A Delsarte–Yudin test of the harmonic frame {0, 1, 4} modulo 8 as a ground state of 1/r² on ℂP²

N = 8 pure states of a system with 3 levels act as classical particles. Unit vectors x and y have the distance r = √(1 − |⟨x,y⟩|²). The energy E sums 1/r² over all 28 pairs, and E₀ is its minimum. The candidate is the states with amplitudes ω^(ja)/√3, where ω = exp(2πi/8), a runs over 0, 1, 4, and j = 0, …, 7.

Bounds are rounded outwards (lower ones down, upper ones up). Unlike other decimals, differences from a bound (also as percentages) use its printed value.

Among the a, the differences 1, 2, …, 4 modulo 8 occur 1, 0, 1, 2 times. So |Σ ω^(ja)|² = 1, 5, 1, 1 for j = 1, …, 4, and dividing by 9 gives the squared overlaps.

With t = |⟨x,y⟩|², a pair has f(t) = 1/(1 − t). The zonal polynomials of ℂP² are P₁ = (3t − 1)/2, P₂ = (10t² − 8t + 1)/3, P₃ = (35t³ − 45t² + 15t − 1)/4, … Decimals are calculated from unrounded values, and then rounded.
t | partners n | f | P₁ | P₂ | P₃
1/9 | 5 | 9/8 | −1/3 | 19/243 | 29/729
5/9 | 2 | 9/4 | 1/3 | −29/243 | −101/729
So E/N = ½ Σ n f = 81/16. The candidate's structure factors S_k = 1 + Σ n P_k are S₁ = 0, S₂ = 280/243, S₃ = 224/243, so it's a 1-design. Any configuration's S_k are sums of squares, and for h = Σ c_k P_k,
2E/N = 8c₀ − h(1) + Σ n (f − h) + Σ_(k≥1) c_k S_k.
A bound needs h ≤ f and c₁, c₂, … ≥ 0.

Interpolating f at its own 1/9, 1/9, 5/9, 5/9 gives Newton coefficients 9/8, 81/64, 729/256, 6561/1024, and h = 4509/2560 + (621/256) P₁ + (6561/3584) P₂ + (6561/8960) P₃. It proves E₀/N ≥ 3.670, and misses the candidate by (c₂S₂ + c₃S₃)/2 ≈ 1.39.

With S₁ = 0 the 7 partners have the mean t = 5/21, so Jensen's inequality suggests a tangent there. At t = 5/21, f = 21/16 and f′ = 441/256, so the tangent is h = 189/128 + (147/128) P₁. The slack f − h = (441/256)(t − 5/21)²/(1 − t) is nonnegative on [0, 1). Hence E₀/N ≥ (8c₀ − h(1))/2 = (8 × 189/128 − 21/8)/2, and
4.593 ≤ E₀/N ≤ 5.063.

These bounds differ by 0.470, which is 24% of the 1.94 saved over random positions. Of the slack, 16.7% comes from t = 1/9 and 83.3% from t = 5/9. The candidate is not a ground state: numerical descent reaches a verified E/N ≤ 4.610, which is below the candidate's E/N by 0.453, or 96% of the gap. So 4.593 ≤ E₀/N ≤ 4.610.